Sharing the kinetic energy among the terms of a Coulomb-plus-two-thirds-power potential for charmonium

In the continuum in three dimensions, H = −0.625∇² + V(r), in GeV and GeV⁻¹, for two quarks of mass 1.6, with V(r) = −0.4/r + 0.4r^(2/3). Bound the lowest level E for ℓ = 0, ℓ = 1 and ℓ = 3 by splitting H into two one-term problems. Errors, in brackets, are relative to the kinetic energy.

Bounds are rounded outwards (lower ones down, upper ones up), and the scaled levels ε are rounded down. Errors come from the printed numbers.

Give each term a share x of T = −0.625∇². The lowest level of a sum is at least the sum of the lowest levels, which by scaling are 0.256ε/x for −0.4/r and 0.625·0.64^(3/4) x^(1/4) ε for 0.4r^(2/3). Each ε is the level for coefficients of unit size. It depends on λ, where the centrifugal term is (λ² − ¼)/r². For −1/r, ε = −1/(1 + 2λ)². Validated node counts bound ε from below in the other cases. The best shares make ⟨T⟩ equal in the pieces' own ground states. Next, λ²/r² can have its own shares y, so that a piece's kinetic part is proportional to x(−d²/dr² − 1/(4r²)) + yλ²/r², and its own λ is λ√(y/x). The best y make the pieces agree on ⟨1/r²⟩ too. Moments are uncertified, as is a piece's slack, which is its energy in the true state minus its lowest level. Errors are measured from the middle of the true level's interval.

For ℓ = 0, λ = 0.5, and the true level has 0.6456950 < E < 0.6456951, ⟨T⟩ ≈ 0.343 and ⟨1/r²⟩ ≈ 0.928. With ε = −0.25 and 2.0223, equal shares give −0.1280 + 0.7605, or E ≥ 0.632 (4.0%), and ⟨T⟩ ≈ 0.256 and 0.380. Shares 0.431 and 0.569 give −0.148492 + 0.785486, or E ≥ 0.6369 (2.6%), with ⟨T⟩ ≈ 0.345 and 0.345, and ⟨1/r²⟩ ≈ 1.10 and 0.824. With both kinds of share:
term | x | y | own λ | ε | level | ⟨1/r²⟩ | share of slack
−0.4/r | 0.32 | 0.57 | 0.66732 | −0.183469 | −0.14678 | 0.942 | 68%
0.4r^(2/3) | 0.68 | 0.43 | 0.39760 | 1.94352 | 0.78928 | 0.943 | 32%
This sums to E ≥ 0.6425 (0.93%), so y removes 64% of the error. The radial function exp(−½(r/b)²) has ⟨H⟩ ≈ 0.9375/b² − 0.451352/b + 0.424567b^(2/3). At b = 1.67 that is 0.3362 − 0.2703 + 0.5976, so E ≤ 0.664 (5.3%). The radial function exp(−½(r/b)^1.4) has ⟨H⟩ ≈ 0.4475821/b² − 0.33153122/b + 0.5426563b^(2/3). At b = 1.14 that is 0.3443999 − 0.2908169 + 0.5921905, so E ≤ 0.645774 (0.023%).

For ℓ = 1, λ = 1.5, and the true level has 1.0548328 < E < 1.0548329, ⟨T⟩ ≈ 0.356 and ⟨1/r²⟩ ≈ 0.168. With ε = −0.0625 and 2.67463, equal shares give −0.0320 + 1.0058, or E ≥ 0.973 (23%), and ⟨T⟩ ≈ 0.0640 and 0.503. Shares 0.212 and 0.788 give −0.07547 + 1.12696, or E ≥ 1.0514 (0.96%), with ⟨T⟩ ≈ 0.356 and 0.358, and ⟨1/r²⟩ ≈ 0.190 and 0.164. With both kinds of share:
term | x | y | own λ | ε | level | ⟨1/r²⟩
−0.4/r | 0.11 | 0.258 | 2.2972 | −0.031951 | −0.074359 | 0.168
0.4r^(2/3) | 0.89 | 0.742 | 1.3696 | 2.59872 | 1.128813 | 0.168
This sums to E ≥ 1.05445 (0.11%), so y removes 89% of the error. The radial function r exp(−½(r/b)^1.5) has ⟨H⟩ ≈ 0.75927094/b² − 0.21662918/b + 0.658166255b^(2/3). At b = 1.46 that is 0.35619766 − 0.14837615 + 0.84704051, so E ≤ 1.054863 (0.0085%).

For ℓ = 3, λ = 3.5, and the true level has 1.5499057 < E < 1.5499058, ⟨T⟩ ≈ 0.439 and ⟨1/r²⟩ ≈ 0.0467. With ε = −0.015625 and 3.64725, equal shares give −0.0080 + 1.3716, or E ≥ 1.363 (43%), and ⟨T⟩ ≈ 0.0160 and 0.686. Shares 0.0954 and 0.9046 give −0.04193 + 1.59072, or E ≥ 1.5487 (0.27%), with ⟨T⟩ ≈ 0.440 and 0.440, and ⟨1/r²⟩ ≈ 0.0502 and 0.0465. With both kinds of share:
term | x | y | own λ | ε | level | ⟨1/r²⟩
−0.4/r | 0.042 | 0.106 | 5.5603 | −0.006807 | −0.0414903 | 0.0469
0.4r^(2/3) | 0.958 | 0.894 | 3.3811 | 3.59674 | 1.5913489 | 0.0467
This sums to E ≥ 1.549858 (0.011%), so y removes 96% of the error. The radial function r³ exp(−½(r/b)^1.6) has ⟨H⟩ ≈ 1.437234/b² − 0.1497209/b + 0.80388506b^(2/3). At b = 1.81 that is 0.4387027 − 0.0827187 + 1.1939322, so E ≤ 1.549917 (0.0026%).